Ground state of 3 logarithmic charges on the half-line x > −3 beside 2 fixed charges

3 classical unit charges move on the half-line x > −3, with the pair energy −ln|x − x′|. Each also has the energy U(x) = x − 5 ln|x + 3| − ln|x|, from a uniform field, a charge 5 fixed at −3 and a charge 1 fixed at 0. Find the lowest energy E₀, and how many charges lie on each side of 0.

Bounds, including the cost of any other n, are rounded outwards (lower ones down, upper ones up). Gaps come from the printed bounds.

With the order fixed, and the number n of charges left of 0, every term is convex, so the energy lies above its tangent plane and a stationary point is that sector's minimum. Following Stieltjes, let y = Π(x − x_i). The force on x_i from the other mobile charges is y″/(2y′), and must equal U′ = 1 − 5/(x + 3) − 1/x. So (x² + 3x)y″ + (−2x² + 6x + 6)y′ vanishes at all 3 zeros of y, and is a multiple of y. The leading power fixes the factor as −6x + λ, with λ still free.

Moving −6xy to the left leaves a tridiagonal eigenvalue problem for λ:
1 ↦ 6x
x ↦ 4x² + 6x + 6
x² ↦ 2x³ + 14x² + 18x
x³ ↦ 24x³ + 36x²
The leading minors of λ minus this matrix, by the three-term recursion, are
λ
λ² − 6λ − 36
λ³ − 20λ² − 24λ + 504
λ⁴ − 44λ³ + 384λ² + 1512λ − 9504

The last has 4 real roots. Each gives a y with a different n, as isolating its zeros in interval arithmetic shows, so every sector is covered. Σx and E use the unrounded zeros.
λ | Σx | zeros | n | E, at least
−5.21 | 14.605 | 1.907, 4.509, 8.189 | 0 | −23.854762
3.953 | 10.023 | −0.931, 3.573, 7.381 | 1 | −22.8877
15.517 | 4.242 | −1.355, −0.497, 6.093 | 2 | −19.0249
29.74 | −2.87 | −1.65, −0.912, −0.307 | 3 | −11.7202
Each sector attains its E, so −23.854762 ≤ E₀ ≤ −23.854761, with n = 0. Any other n costs at least 0.96 more. For n = 0, y ≈ x³ − 14.60x² + 61.14x − 70.41.

Cluster bounds, for comparison. Averaging over all subsets of m charges, E is 6/(m(m − 1)) times the mean energy of a subset in the weaker field tU, with t = (m − 1)/2. The same equation gives a subset's minimum. The last column is the gap per pair, relative to the unit coupling.
m | t | best positions | minimum | factor | lower bound | gap
2 | 1/2 | 2.276, 7.445 | −8.22039 | 3 | −24.662 | 27%